Raising a lower bound with T1 and T2 operators, a few at a time: 6 electrons in 5 orbitals of the molecule C=NSO

The molecule CH₃NOS (SMILES C=NSO). Bond lengths in Å: S–O 1.68; O–H7 0.96. We keep 6 electrons in 5 localized RHF/6-31G orbitals, and freeze the other 34. Filled in the mean field: 1 = σ(O–H7), 2 = σ(S–O), 3 = p(S). Empty: 4 = σ*(S–O), 5 = σ*(O–H7).

Let a_p and b_p remove an up and a down electron from orbital p, and E_pq = a_p†a_q + b_p†b_q. Then H = Σ h_pq E_pq + ½ Σ (pq|rs) (E_pq E_rs − δ_qr E_ps) is defined by these rounded integrals, with h_pq = h_qp and (pq|rs) = (qp|rs) = (rs|pq). Any others are set to zero. That can drop small repulsion integrals. With that and the rounding, this H is only a model of the active space. Energies are in millihartree.
h11 = −3401, h22 = −3366, h33 = −2109, h44 = −2204, h55 = −2092, h12 = −310, h13 = 47, h14 = 62, h15 = −380, h23 = 22, h24 = 292, h25 = −13, h34 = 10, h35 = 10, h45 = 11
(11|11) = 841, (11|22) = 544, (11|33) = 251, (11|44) = 407, (11|55) = 708, (22|22) = 717, (22|33) = 361, (22|44) = 530, (22|55) = 469, (33|33) = 471, (33|44) = 390, (33|55) = 234, (44|44) = 483, (44|55) = 360, (55|55) = 674
(12|12) = 36, (14|14) = 19, (15|15) = 180, (23|23) = 13, (24|24) = 138, (25|25) = 21, (34|34) = 20, (45|45) = 13
(11|12) = 36, (11|13) = 9, (11|14) = 5, (11|15) = 94, (11|23) = −10, (11|24) = −155, (11|25) = 23, (11|34) = −5, (11|35) = −9, (11|45) = 15, (22|12) = 47, (22|13) = −7, (22|14) = −25, (22|15) = 131, (22|24) = −122, (22|25) = −6, (22|45) = 16, (33|12) = 6, (33|13) = −4, (33|14) = −18, (33|15) = 22, (33|24) = 65, (33|25) = −5, (33|35) = 7, (44|12) = 20, (44|13) = −4, (44|14) = −17, (44|15) = 89, (44|24) = −32, (44|25) = −8, (44|45) = 14, (55|12) = 15, (55|13) = 8, (55|14) = 9, (55|15) = 16, (55|23) = −7, (55|24) = −126, (55|25) = 17, (55|34) = −4, (55|35) = −11, (55|45) = 15
(12|14) = −22, (12|15) = 18, (12|23) = −6, (12|24) = −17, (12|25) = 19, (12|34) = −4, (12|45) = −14, (14|24) = −4, (14|25) = −13, (14|45) = 12, (15|23) = 4, (15|24) = −67, (15|25) = −13, (15|35) = 5, (15|45) = 13, (23|25) = −5, (23|34) = 14, (24|45) = −9, (25|45) = −14

E₀ is the lowest energy of this finite-basis H for N↑ = 3 up and N↓ = 3 down electrons. Write u_p = a_p†a_p and d_p = b_p†b_p for the occupations. ⟨H⟩ is linear in the moments, the expectation values of normal-ordered products, which make up the reduced density matrices (RDMs). As H is real, we can take the state to be real, so that a product and its adjoint have the same moment. We also average every state over exchanging up and down, so that ⟨d1⟩ = ⟨u1⟩ and so on. Minimizing ⟨H⟩ over all values of the moments that meet a chosen set of necessary conditions is a semidefinite program, and gives a lower bound (the variational 2-RDM method, or bootstrap).

The N-representability conditions that we impose are:
- Sum rules: ⟨(N↑ − 3)X⟩ = ⟨(N↓ − 3)X⟩ = 0, where X is 1, a_p†a_q or b_p†b_q.
- The square O†O has ⟨O†O⟩ ≥ 0 for every real combination O of the operators in a chosen basis, so that their moment matrix ⟨A†B⟩ is positive semidefinite. It has a block for each way of changing N↑ and N↓, up to exchanging them: a†a (with b†b and 1), a†b, aa, ba, a†a†, a†b†, a and a†. Complete blocks give the P (pair), Q (hole pair) and G (particle–hole) conditions.

For a cubic operator O, the three-body terms cancel in the anticommutator {O†, O} = O†O + OO†, which we take as its square. So ⟨{O†, O}⟩ ≥ 0 is one more condition on the same moments (Erdahl). Cubic operators in the basis get blocks of their own, with entries ⟨{A†, B}⟩. The blocks are a†aa (with b†ba) and b†aa, which if complete give the T2 condition, and aaa and baa, which give T1. As in the T2′ condition, block a†aa can also take linear operators L′ and L″, through ⟨(O + L′)†(O + L′) + (O + L″)(O + L″)†⟩ ≥ 0. We still write this as ⟨{O†, O}⟩, counting L′ and L″ among O's terms and marking them, as in a1′ and a1″.

This H is small enough to diagonalize, so we do that first. To make a trial state, we take the main kets of the exact lowest state, and optimize and round their amplitudes. This trial state, which we don't normalize, gives an upper bound. In its kets, pq creates the singlet pair a_p†b_q† + a_q†b_p†, and pp creates a_p†b_p†.
ψ = 1000|11 22 33⟩ − 85|22 33 55⟩ − 82|11 33 44⟩ − 23|11 22 44⟩ + 20|15 24 33⟩ − 15|12 33 55⟩ − 11|12 33 44⟩ − 10|11 33 55⟩ + 9|11 24 33⟩ − 9|12 33 45⟩ − 9|22 33 44⟩ + 8|33 44 55⟩ − 6|11 22 35⟩ − 6|15 22 33⟩ + 5|13 22 55⟩ + 3|14 22 33⟩ − 3|15 33 44⟩ + 2|11 22 34⟩ + 2|11 22 45⟩ + 2|15 22 44⟩ + 2|22 44 55⟩ + 2|24 33 55⟩ − |11 23 55⟩ − |11 33 45⟩ + |13 22 44⟩ − |14 33 55⟩ − |22 33 45⟩
Its energy is U ≈ −11231.259, and its correlation energy, counted from its first ket, is 34. The orbitals hold 1.98, 1.98, 2.00, 0.02 and 0.02 electrons. By the gap we mean U minus the lower bound, and by a gain or loss a rise or fall of the lower bound. We also use E₀ to judge our progress and decide when to stop.

We start with every linear and quadratic operator in the basis. The bound is then −11232.045.

At each step we look for single operators or small groups that would rule out the current minimizer, and shortlist them, mainly by cheap estimates that use ψ. We try each candidate by solving again, and keep the one that raises the bound most per operator. Those that we show or work through are picked afterwards: the winner, and a sample that favours large gains and violations. Choices are made before rounding, and ties or very near ties are broken arbitrarily. Gains, losses and computed bounds follow from the rounded gaps, so a very small gain or loss shows as zero. Moments, matrix entries, weights and other diagnostics are each rounded from unrounded values, so they can disagree in the last digits, or show as zero when small. Numbers are computed in floating point unless they are called proved. Proved bounds are rounded outwards, and the windows between them come from the printed numbers, as do percentages. By the minimizer we mean the optimal moments, taken near their analytic centre if they aren't unique.

Step 1. The gap is 0.786. We try 24 candidates, and show 7.
Gains from some candidates: a2†a5a1, b1†b4a1 and d5a5 → 0.017; b1†a4a1 and b2†a5a1 → 0.007; b1†a5a3 and b5†a3a1 → 0.009; b2†a5a1 and b5†a5a4 → 0.023; b4†a4a1 and b5†a4a2 → 0.007; b4a2a1 and b1a5a1 → 0.022; b1a3a1, b4a4a3 and b5a5a3 → 0.007.
A larger group can help where its members can't. So when progress is slow, we may also add many of a block's operators at once, and repeatedly drop those that the certificate needs least. Of the groups along the way that are small enough for one step (never over 14) and keep over 15% of the gain that the pruning starts with, we take the one that gains most per operator. Blocks that are hardly violated or lack fewer than four operators are left out. A dash means that the operators added gain too little to be worth pruning, or that pruning left no such group. In block a†aa the pruning starts from only 64 of the missing operators.
block | lowest eigenvalue if complete | missing operators | gain from all | group left by pruning | its gain | per operator
a†aa | −0.0026 | 185 | 0.766 | u1a4, a2†a5a1, b1†b4a1, d1a4, b2†b5a1, d2a4, a5′, a4″ | 0.102 | 0.013
b†aa | −0.0011 | 50 | 0.657 | b1†a4a1, b1†a5a2, b2†a4a1, b2†a5a1, b2†a4a2, b4†a2a1, b4†a5a4 | 0.191 | 0.027
baa | −0.0010 | 50 | 0.581 | b1a2a1, b2a2a1, b5a2a1, b1a4a1, b1a5a1, b2a5a1, b4a5a1, b5a5a1, b3a3a2, b4a4a2, b1a5a2, b5a5a2, b1a5a4, b4a5a4 | 0.261 | 0.019
We keep b1†a4a1, b1†a5a2, b2†a4a1, b2†a5a1, b2†a4a2, b4†a2a1 and b4†a5a4.

The dual solution is a certificate: it writes ⟨H⟩ as the bound plus nonnegative terms, such as weighted squares. A term's slack is its value in ψ, so the slacks add up to the gap and show where the bound, or ψ, falls short. In a tight certificate, an operator's square can therefore have a large weight only if the operator nearly annihilates ψ. A certificate's split into squares isn't unique, so squares that we quote in different places can come from different splits.

Step 2. The gap is 0.595. We try 31 candidates.
Terms with most slack, taking at most one from each block: the square of a1†a5 + b1†b5 − 0.79 a2†a4 − 1.28 + … with weight 319 has 0.13; the square of a2†b4† − a4†b2† + 0.25 a1†b5† − 0.25 a5†b1† + … with weight 76 has 0.037; the square of b4†a5a4 − 0.48 b2†a4a2 − 0.46 b2†a5a1 + 0.16 b2†a4a1 + … with weight 231 has 0.029.
As a check, we then solve for each operator not yet in block b†aa, with these gains: b1†a2a1 → 0.007; b1†a3a1 → 0.001; b1†a5a1 → 0.016; b1†a3a2 → 0.002; b1†a4a2 → 0.021; b1†a4a3 → 0.009; b1†a5a3 → 0.001; b1†a5a4 → 0.006; b2†a2a1 → 0.010; b2†a3a1 → 0.005; b2†a3a2 → 0.004; b2†a5a2 → 0.032; b2†a4a3 → 0.001; b2†a5a3 → 0.007; b2†a5a4 → 0.026; b3†a2a1 → 0.006; b3†a3a1 → 0.000; b3†a4a1 → 0.019; b3†a5a1 → 0.002; b3†a3a2 → 0.001; b3†a4a2 → 0.007; b3†a5a2 → 0.003; b3†a4a3 → 0.003; b3†a5a3 → 0.003; b3†a5a4 → 0.005; b4†a3a1 → 0.002; b4†a4a1 → 0.003; b4†a5a1 → 0.013; b4†a3a2 → 0.001; b4†a4a2 → 0.004; b4†a5a2 → 0.011; b4†a4a3 → 0.002; b4†a5a3 → 0.001; b5†a2a1 → 0.001; b5†a3a1 → 0.001; b5†a4a1 → 0.002; b5†a5a1 → 0.019; b5†a3a2 → 0.002; b5†a4a2 → 0.007; b5†a5a2 → 0.005; b5†a4a3 → 0.005; b5†a5a3 → 0.003; b5†a5a4 → 0.052.
The best of these is also the best of our candidates. We keep b5†a5a4, which takes two electrons from σ*(S–O) and σ*(O–H7) and puts one into σ*(O–H7).

In tables, O combines the new operators, and perhaps some already in the basis, so that its square has a negative average at the minimizer.

Step 3. The gap is 0.543. We try 31 candidates, and show 7.
The minimizer has ⟨u4d5⟩ = 0.0020 (0.0010 in ψ) and ⟨u4d4⟩ = 0.0081 (0.0075 in ψ). For A = b4†a5a4, B = b2†a4a1 and C = b2†a5a4,
⟨{A†, A}⟩ = ⟨u4⟩ + ⟨u4u5⟩ − ⟨u4d4⟩ − ⟨u4d5⟩ = 0.000816
⟨{A†, B}⟩ = ⟨a1†b4†b2a5⟩ = −0.00331, ⟨{B†, B}⟩ = ⟨u2⟩ + ⟨u1u4⟩ − ⟨u1d2⟩ − ⟨u2d4⟩ = 0.0135
⟨{A†, C}⟩ = ⟨a2†a4⟩ − ⟨d4a2†a4⟩ − ⟨d5a2†a4⟩ = 0.0095, ⟨{B†, C}⟩ = −⟨u4a1†a5⟩ + ⟨d2a1†a5⟩ = −0.006, ⟨{C†, C}⟩ = ⟨u2⟩ − ⟨u2d4⟩ − ⟨u2d5⟩ + ⟨u4u5⟩ = 0.98
So O = A + 0.24B − 0.01C has ⟨{O†, O}⟩ = −0.000058, against 0.000023 in ψ.
Adding b2†a5a4 gains 0.021.
Other candidates:
add | O | ⟨{O†, O}⟩ | in ψ | gain
b1†a4a2 | b1†a4a1 + 0.9 b4†a5a4 − 0.6 b1†a4a2 − 0.3 b1†a5a2 + 0.02 b4†a2a1 | −0.00017 | 0.00018 | 0.030
b2†a5a2 | b2†a4a2 + 0.9 b2†a5a1 + 0.7 b1†a4a1 − 0.6 b2†a5a2 + 0.2 b2†a4a1 | −0.00011 | 0.00022 | 0.024
b3†a5a4 | b5†a5a4 + 0.6 b2†a5a1 − 0.15 b1†a5a2 + 0.01 b3†a5a4 | −0.000050 | 0.000061 | 0.010
b4†a5a1 | b5†a5a4 − 0.8 b4†a5a1 + 0.6 b1†a4a1 − 0.4 b1†a5a2 | −0.00031 | 0.00066 | 0.019
b4†a5a1, b5†a4a1 | b4†a5a4 + 0.9 b4†a5a1 + 0.2 b2†a4a1 + 0.2 b5†a4a1 | −0.00048 | 0.00027 | 0.034
b5a2a1, b1a4a1 | b5a2a1 + 0.2 b1a4a1 | −0.00017 | 0.00014 | 0.010
We keep b1†a4a2, which takes two electrons from σ(S–O) and σ*(S–O) and puts one into σ(O–H7). Since b1†a4a2 takes an electron from the nearly empty σ*(S–O), and its adjoint puts an electron into the nearly full σ(S–O), both nearly annihilate ψ, and its square averages to only 0.0002 there. The new certificate has b1†a4a2 in the square of b1†a4a1 − b2†a4a2 − 0.94 b2†a5a1 − 0.37 b1†a4a2 + …, with weight 173, and its cross terms with b1†a4a2 supply 127 of the coefficient 144 of ⟨d1a1†a2⟩ in ⟨H⟩.

Step 4. The gap is 0.513. We try 31 candidates, and show 12.
(a) The minimizer has ⟨u4d5⟩ = 0.0020 (0.0010 in ψ) and ⟨u4d4⟩ = 0.0080 (0.0075 in ψ). For A = b4†a5a4, B = b2†a4a1 and C = b2†a5a4,
⟨{A†, A}⟩ = ⟨u4⟩ + ⟨u4u5⟩ − ⟨u4d4⟩ − ⟨u4d5⟩ = 0.000821
⟨{A†, B}⟩ = ⟨a1†b4†b2a5⟩ = −0.00331, ⟨{B†, B}⟩ = ⟨u2⟩ + ⟨u1u4⟩ − ⟨u1d2⟩ − ⟨u2d4⟩ = 0.0135
⟨{A†, C}⟩ = ⟨a2†a4⟩ − ⟨d4a2†a4⟩ − ⟨d5a2†a4⟩ = 0.0096, ⟨{B†, C}⟩ = −⟨u4a1†a5⟩ + ⟨d2a1†a5⟩ = −0.006, ⟨{C†, C}⟩ = ⟨u2⟩ − ⟨u2d4⟩ − ⟨u2d5⟩ + ⟨u4u5⟩ = 0.98
So O = A + 0.24B − 0.01C has ⟨{O†, O}⟩ = −0.000055, against 0.000023 in ψ.
Adding b2†a5a4 gains 0.025.
(b) The minimizer has ⟨u4d5⟩ = 0.0020 (0.0010 in ψ) and ⟨u4d4⟩ = 0.0080 (0.0075 in ψ). For A = b4†a5a4, B = b4†a5a1 and C = b2†a4a1,
⟨{A†, A}⟩ = ⟨u4⟩ + ⟨u4u5⟩ − ⟨u4d4⟩ − ⟨u4d5⟩ = 0.00082
⟨{A†, B}⟩ = ⟨u5a1†a4⟩ − ⟨d4a1†a4⟩ = −0.00031, ⟨{B†, B}⟩ = ⟨u4⟩ + ⟨u1u5⟩ − ⟨u1d4⟩ − ⟨u4d5⟩ = 0.00049
⟨{A†, C}⟩ = ⟨a1†b4†b2a5⟩ = −0.00331, ⟨{B†, C}⟩ = −⟨a2†b5†b4a4⟩ = 0.00002, ⟨{C†, C}⟩ = ⟨u2⟩ + ⟨u1u4⟩ − ⟨u1d2⟩ − ⟨u2d4⟩ = 0.0135
So O = A + 0.5B + 0.2C has ⟨{O†, O}⟩ = −0.00015, against 0.00018 in ψ.
Adding b4†a5a1 gains 0.017.
(c) The minimizer has ⟨u5⟩ = 0.0095 (0.0091 in ψ). For A = b5a2a1 and B = b1a4a1,
⟨{A†, A}⟩ = 1 − ⟨u1⟩ − ⟨u2⟩ − ⟨u5⟩ + ⟨u1u2⟩ + ⟨u1d5⟩ + ⟨u2d5⟩ = 0.00069
⟨{A†, B}⟩ = ⟨a1†b4†b2a5⟩ = −0.00331, ⟨{B†, B}⟩ = 1 − 2⟨u1⟩ − ⟨u4⟩ + ⟨u1u4⟩ + ⟨u1d1⟩ + ⟨u1d4⟩ = 0.0138
So O = A + 0.24B has ⟨{O†, O}⟩ = −0.00010, against 0.00012 in ψ.
Adding b5a2a1 and b1a4a1 gains 0.003, though neither helps alone.
Gains from other candidates: b1†a2a1 → 0.008; b1†a2a1 and b4†a5a1 → 0.038; b1†a5a1 → 0.006; b1†a5a4 → 0.007; b2†a5a2 → 0.020; b3†a2a1 → 0.006; b4†a4a1 → 0.006; b5†a5a2 → 0.006; b5†a5a3 → 0.003.
We keep b2†a5a4, which takes two electrons from σ*(S–O) and σ*(O–H7) and puts one into σ(S–O).

Step 5. The gap is 0.488. We try 31 candidates, and show 11.
Slack in each block or other part of the certificate, leaving out any that rounds to zero: a†a 0.281, a†b 0.030, ba 0.032, a†a† 0.029, a†b† 0.074, b†aa 0.042.
(a) The minimizer has ⟨a1†b4†b1a4⟩ = −0.00063 (−0.00034 in ψ; coefficient 38 in ⟨H⟩, counting every term with this moment) and ⟨u4d5⟩ = 0.0020 (0.0010 in ψ). For A = b1†a2a1, B = b4†a4a2, C = b4†a5a1 and D = b2†a2a1,
⟨{A†, A}⟩ = ⟨u1⟩ + ⟨u1u2⟩ − ⟨u1d1⟩ − ⟨u1d2⟩ = 0.00069
⟨{A†, B}⟩ = ⟨a1†b4†b1a4⟩ = −0.00063, ⟨{B†, B}⟩ = ⟨u4⟩ + ⟨u2u4⟩ − ⟨u2d4⟩ − ⟨u4d4⟩ = 0.00039
⟨{A†, C}⟩ = −⟨a1†b5†b2a4⟩ = −0.00053, ⟨{B†, C}⟩ = ⟨a1†a5†a4a2⟩ = 0.00012, ⟨{C†, C}⟩ = ⟨u4⟩ + ⟨u1u5⟩ − ⟨u1d4⟩ − ⟨u4d5⟩ = 0.00047
⟨{A†, D}⟩ = ⟨a1†a2⟩ − ⟨d1a1†a2⟩ − ⟨d2a1†a2⟩ = 0, ⟨{B†, D}⟩ = ⟨a1†b4†b2a4⟩ = 0.000, ⟨{C†, D}⟩ = −⟨a2†b4†b2a5⟩ = 0.000, ⟨{D†, D}⟩ = ⟨u2⟩ + ⟨u1u2⟩ − ⟨u1d2⟩ − ⟨u2d2⟩ = 0.00
So O = A + 0.9B + 0.6C − 0.01D has ⟨{O†, O}⟩ = −0.00047, against 0.00037 in ψ.
Adding b1†a2a1, b2†a2a1, b4†a5a1 and b4†a4a2 gains 0.090.
(b) The minimizer has ⟨u5⟩ = 0.0096 (0.0091 in ψ). For A = b5a2a1 and B = b1a4a1,
⟨{A†, A}⟩ = 1 − ⟨u1⟩ − ⟨u2⟩ − ⟨u5⟩ + ⟨u1u2⟩ + ⟨u1d5⟩ + ⟨u2d5⟩ = 0.00069
⟨{A†, B}⟩ = ⟨a1†b4†b2a5⟩ = −0.00331, ⟨{B†, B}⟩ = 1 − 2⟨u1⟩ − ⟨u4⟩ + ⟨u1u4⟩ + ⟨u1d1⟩ + ⟨u1d4⟩ = 0.0137
So O = A + 0.24B has ⟨{O†, O}⟩ = −0.00011, against 0.00012 in ψ.
Adding b5a2a1 and b1a4a1 gains 0.003, though neither helps alone.
Gains from other candidates: b1†a2a1, b2†a2a1 and b4†a5a1 → 0.067; b1†a4a3 → 0.006; b2†a2a1 → 0.011; b2†a5a2 → 0.020; b3†a5a3 → 0.002; b3†a5a4 → 0.009; b4†a5a1 → 0.019; b4†a5a1 and b5†a4a1 → 0.035; b5†a4a3 → 0.007.
We keep b1†a2a1, b2†a2a1, b4†a5a1 and b4†a4a2. To see why b2†a2a1 and b2†a5a4 go together, note that (b2†a2a1)†|15 24 33⟩ = −(b2†a5a4)†|11 22 33⟩. These kets have amplitudes 20 and 1000 in ψ, so they cancel in the adjoint of b2†a2a1 + 0.02 b2†a5a4. Its square averages to 0.00047 in ψ, against 0.00087 for b2†a2a1 alone. The new certificate has b2†a2a1 in the square of b4†a5a1 + 0.7 b2†a5a1 + 0.67 b2†a2a1 + 0.31 b1†a5a2 + …, with weight 128, and its cross terms with b2†a2a1 supply 54 of the coefficient 72 of ⟨a1†b1†b5a2⟩ in ⟨H⟩.

Step 6. The gap is 0.398. We try 31 candidates, and show 8.
Terms with most slack: the square of a1†a5 + b1†b5 − 0.73 a2†a4 − 0.93 + … with weight 341 has 0.12.
The minimizer has ⟨u4d5⟩ = 0.0017 (0.0010 in ψ) and ⟨u5d5⟩ = 0.00809 (0.00776 in ψ). For A = b5†a5a4, B = b2†a5a1, C = b1†a5a2 and D = b3†a5a4,
⟨{A†, A}⟩ = ⟨u5⟩ + ⟨u4u5⟩ − ⟨u4d5⟩ − ⟨u5d5⟩ = 0.000820
⟨{A†, B}⟩ = −⟨a1†b5†b2a4⟩ = −0.000450, ⟨{B†, B}⟩ = ⟨u2⟩ + ⟨u1u5⟩ − ⟨u1d2⟩ − ⟨u2d5⟩ = 0.00029
⟨{A†, C}⟩ = −⟨a1†b4†b2a5⟩ = 0.00330, ⟨{B†, C}⟩ = −⟨a1†b1†b2a2⟩ = −0.00171, ⟨{C†, C}⟩ = ⟨u1⟩ − ⟨u1d2⟩ − ⟨u1d5⟩ + ⟨u2u5⟩ = 0.0139
⟨{A†, D}⟩ = ⟨a3†a5⟩ − ⟨d4a3†a5⟩ − ⟨d5a3†a5⟩ = −0.0082, ⟨{B†, D}⟩ = −⟨a1†b3†b2a4⟩ = −0.0005, ⟨{C†, D}⟩ = −⟨a1†b4†b2a3⟩ = 0.000, ⟨{D†, D}⟩ = ⟨u3⟩ − ⟨u3d4⟩ − ⟨u3d5⟩ + ⟨u4u5⟩ = 0.98
So O = A + 0.4B − 0.2C + 0.01D has ⟨{O†, O}⟩ = −0.000054, against 0.000048 in ψ.
Adding b3†a5a4 gains 0.013.
Other candidates:
add | O | ⟨{O†, O}⟩ | in ψ | gain
b3†a3a1 | b4†a5a1 + 0.6 b1†a2a1 + 0.6 b2†a2a1 − 0.6 b3†a3a1 + 0.02 b2†a5a4 + 0.007 b4†a2a1 | −0.000080 | 0.00012 | 0.003
b3†a5a1 | b4†a5a1 + 0.9 b3†a5a1 + 0.8 b2†a2a1 + 0.6 b1†a2a1 + 0.03 b2†a5a4 | −0.00028 | 0.00043 | 0.010
b3†a4a2 | b4†a5a1 + 0.9 b2†a2a1 + 0.5 b1†a2a1 − 0.4 b3†a4a2 + 0.03 b2†a5a4 + 0.01 b4†a2a1 | −0.00010 | 0.00024 | 0.010
b4†a4a1, b4†a5a2, b5†a5a1 | b5†a5a1 − 0.9 b4†a4a1 + 0.4 b4†a5a2 | −0.00037 | 0.00013 | 0.040
b5†a4a1 | b2†a5a1 − 0.8 b1†a2a1 + 0.3 b4†a5a1 + 0.24 b5†a4a1 + 0.1 b1†a5a2 | −0.000070 | 0.000091 | 0.021
b5†a4a1, b5†a5a2 | b5†a5a2 − 0.8 b4†a4a2 − 0.4 b5†a4a1 | −0.00033 | 0.00020 | 0.038
b5†a4a2 | b5†a5a4 + 0.5 b5†a4a2 − 0.2 b1†a5a2 − 0.2 b2†a2a1 | −0.00016 | 0.00023 | 0.023
We keep b5†a4a2, which takes two electrons from σ(S–O) and σ*(S–O) and puts one into σ*(O–H7). Since b5†a4a2 takes an electron from the nearly empty σ*(S–O), and its adjoint puts an electron into the nearly full σ(S–O), both nearly annihilate ψ, and its square averages to only 0.0011 there. The new certificate has b5†a4a2 in the square of b1†a4a1 + 0.67 b5†a5a4 − 0.58 b4†a5a4 + 0.39 b5†a4a2 + …, with weight 94, and its cross terms with b5†a4a2 supply 48 of the coefficient 68 of ⟨d5a2†a5⟩ in ⟨H⟩.

Step 7. The gap is 0.375. We try 31 candidates, and show 4.
add | O | ⟨{O†, O}⟩ | in ψ | gain
b3†a5a1 | b4†a5a1 + 0.9 b2†a2a1 + 0.9 b3†a5a1 + 0.6 b1†a2a1 + 0.03 b2†a5a4 + 0.01 b4†a2a1 | −0.00036 | 0.00035 | 0.012
b4†a3a1 | (no short one found with round coefficients and a sizeable violation) | – | – | 0.019
b4†a4a1, b4†a5a2, b5†a5a1 | b4†a4a1 − b5†a5a1 − 0.4 b4†a5a2 | −0.00057 | 0.00018 | 0.045
b5†a4a1, b5†a5a2 | b5†a5a2 − 0.9 b4†a4a2 − 0.4 b5†a4a1 | −0.00052 | 0.00021 | 0.027
We keep b4†a3a1, which takes two electrons from σ(O–H7) and p(S) and puts one into σ*(S–O).

Step 8. The gap is 0.356. We try 31 candidates, and show 6.
Slack by part: a†a 0.219, a†b 0.021, ba 0.006, a†a† 0.012, a†b† 0.052, b†aa 0.046.
add | O | ⟨{O†, O}⟩ | in ψ | gain
b3†a4a1 | b1†a4a1 + 0.9 b2†a4a2 − 0.25 b1†a5a2 + 0.1 b3†a4a1 − 0.006 b4†a3a1 | −0.000057 | 0.000057 | 0.028
b3†a5a1 | b2†a2a1 + b4†a5a1 + 0.9 b3†a5a1 + 0.5 b1†a2a1 + 0.03 b2†a5a4 + 0.01 b4†a2a1 | −0.00027 | 0.00035 | 0.009
b4†a4a1, b4†a5a2, b5†a5a1 | b5†a5a1 − 0.9 b4†a4a1 + 0.4 b4†a5a2 | −0.00059 | 0.00013 | 0.050
b4†a5a2 | b4†a5a1 + 0.4 b1†a2a1 − 0.18 b4†a5a2 + 0.026 b2†a5a4 + 0.01 b4†a3a1 | −0.000051 | 0.000071 | 0.016
b5†a5a1 | b2†a5a1 + b5†a5a4 − 0.9 b5†a5a1 + 0.3 b2†a2a1 − 0.1 b1†a5a2 | −0.00013 | 0.00013 | 0.007
b5a4a1, b4a5a1, b5a5a2 | b4a5a1 + 0.9 b5a4a1 − 0.4 b5a5a2 | −0.00053 | 0.000072 | 0.003
We keep b3†a4a1, which takes two electrons from σ(O–H7) and σ*(S–O) and puts one into p(S).

Step 9. The gap is 0.328. We try 31 candidates, and show 7.
Gains from some candidates: b3†a5a1 → 0.009; b3†a5a2 → 0.012; b3†a4a3 → 0.004; b3†a5a4 → 0.008; b4†a5a2 → 0.010; b5†a4a1 and b5†a5a2 → 0.025; b5a4a1, b4a5a1 and b5a5a2 → 0.003.
We again add many operators at once and prune them. In block a†aa the pruning starts from only 64 of the missing operators.
block | lowest eigenvalue if complete | missing operators | gain from all | group left by pruning | its gain | per operator
a†aa | −0.0013 | 185 | 0.308 | – | – | –
b†aa | −0.00071 | 33 | 0.199 | b1†a5a1, b1†a3a2, b2†a5a2, b4†a5a3, b5†a2a1, b5†a4a1, b5†a5a1 | 0.099 | 0.014
baa | −0.00071 | 50 | 0.145 | b1a2a1, b2a2a1, b1a4a1, b4a4a1, b5a4a1, b1a5a1, b4a5a1, b5a5a1, b1a3a2, b3a3a2, b4a4a2, b1a5a2, b5a5a2, b4a5a4 | 0.062 | 0.0044
We keep b1†a5a1, b1†a3a2, b2†a5a2, b4†a5a3, b5†a2a1, b5†a4a1 and b5†a5a1.
Along the way we also measured b2†a5a2 and b5†a2a1 together, which would have gained 0.030. That is more per operator than our choice, but we passed them over for gaining too little in all.

Steps 10 to 21, showing only what we keep:
step | gap | add | O | ⟨{O†, O}⟩ | in ψ | gain
10 | 0.229 | b4†a5a2 | (no short one found with round coefficients and a sizeable violation) | – | – | 0.012
11 | 0.217 | b2†a3a1 | (no short one found with round coefficients and a sizeable violation) | – | – | 0.009
12 | 0.208 | b3†a5a2 | (no short one found with round coefficients and a sizeable violation) | – | – | 0.007
13 | 0.201 | b3†a5a1 | b2†a2a1 + 0.8 b3†a5a1 + 0.2 b4†a5a2 + 0.1 b3†a5a2 + 0.01 b4†a2a1 | −0.000080 | 0.00015 | 0.007
14 | 0.194 | b1†a5a4 | (no short one found with round coefficients and a sizeable violation) | – | – | 0.007
15 | 0.187 | b4†a4a1 | b4†a4a1 − 0.8 b5†a5a1 + 0.7 b2†a2a1 − 0.3 b3†a5a1 − 0.3 b4†a5a2 | −0.000071 | 0.00010 | 0.009
16 | 0.178 | b3†a2a1 | (no short one found with round coefficients and a sizeable violation) | – | – | 0.006
17 | 0.172 | b3†a5a4 | (no short one found with round coefficients and a sizeable violation) | – | – | 0.005
18 | 0.167 | b1†a4a3 | (no short one found with round coefficients and a sizeable violation) | – | – | 0.004
19 | 0.163 | b5†a3a2 | (no short one found with round coefficients and a sizeable violation) | – | – | 0.005
20 | 0.158 | b5†a5a2 | (no short one found with round coefficients and a sizeable violation) | – | – | 0.005
21 | 0.153 | b2†a3a2 | (no short one found with round coefficients and a sizeable violation) | – | – | 0.002

Step 22. The gap is 0.151. We try 19 candidates, and show 5.
Slack by part: a†a 0.088, a†b 0.003, ba 0.003, a†a† 0.003, a†b† 0.027, b†aa 0.027.
Gains from some candidates: b1†a3a1, b4†a4a3 and b5†a5a3 → 0.007; b2†a4a3 → 0.002; b3†a5a3 → 0.001; b5†a4a3 → 0.003; b5a4a1, b4a5a1 and b1a5a4 → 0.000.
We again add many operators at once and prune them. In block a†aa the pruning starts from only 64 of the missing operators.
block | lowest eigenvalue if complete | missing operators | gain from all | group left by pruning | its gain | per operator
a†aa | −0.00032 | 185 | 0.131 | – | – | –
b†aa | −0.00010 | 14 | 0.022 | b2†a4a3, b2†a5a3, b4†a3a2 | 0.009 | 0.0030
baa | −0.000068 | 50 | 0.018 | b1a2a1, b2a2a1, b3a2a1, b1a3a1, b4a4a1, b1a5a1, b2a5a1, b5a5a1, b3a3a2, b4a4a2, b5a4a2, b5a5a2, b4a5a4 | 0.003 | 0.0002
We keep b2†a4a3, b2†a5a3 and b4†a3a2.

Steps 23 and 24, showing only what we keep:
step | gap | add | O | ⟨{O†, O}⟩ | in ψ | gain
23 | 0.142 | b5†a3a1 | (no short one found with round coefficients and a sizeable violation) | – | – | 0.003
24 | 0.139 | b1†a5a3 | (no short one found with round coefficients and a sizeable violation) | – | – | 0.002

At steps 12, 17, 21 and 23 we also tried adding many operators at once and pruning them, but got no better small group. With 41 operators added, the bound is −11231.396 and the gap is 0.137. We stop here, after trying two more steps and undoing them, because they gain little per operator. The first one's best candidate, b1†a3a1, b4†a4a3 and b5†a5a3, would gain 0.004, which is only 0.0013 per operator. Adding many operators at once and pruning them gives no better small group.

Gains from completing one block: a†aa → 0.117; b†aa → 0.008; aaa → 0.000; baa → 0.009.
Completing every cubic block would leave a gap of 0.020.

The sum-of-squares certificate for the conditions that we chose, rounded to rational numbers and verified in exact arithmetic, proves E₀ ≥ −11231.397. These are some of its main squares:
weight | operator | slack
643 | b2†a4a2 − 0.3 b4†a5a1 + 0.14 b4†a4a2 − 0.11 b4†a5a4 + … | 0.002
442 | b2†a5a2 − 0.81 b1†a4a1 − 0.27 b2†a4a1 − 0.27 b4†a5a4 + … | 0.005
416 | b2†a5a1 + 0.55 b4†a5a1 − 0.24 b4†a4a2 + 0.17 b2†a2a1 + … | 0.002
345 | b1†a2a1 + 0.6 b5†a5a4 + 0.59 b2†a2a1 + 0.52 b4†a5a1 + … | 0.004
244 | b1†a5a1 + 0.68 b5†a5a4 − 0.41 b4†a4a2 + 0.32 b5†a5a1 + … | 0.003
188 | b2†a4a3 − 0.39 b2†a5a3 − 0.38 b5†a5a4 − 0.35 b1†a4a1 + … | 0.005

With the trial state, we have proved −11231.397 ≤ E₀ ≤ −11231.259, a window of 0.138, or 0.41% of ψ's correlation energy. Our earlier diagonalization gave E₀ ≈ −11231.278, so the lower bound is off by 0.119 and the upper by 0.019.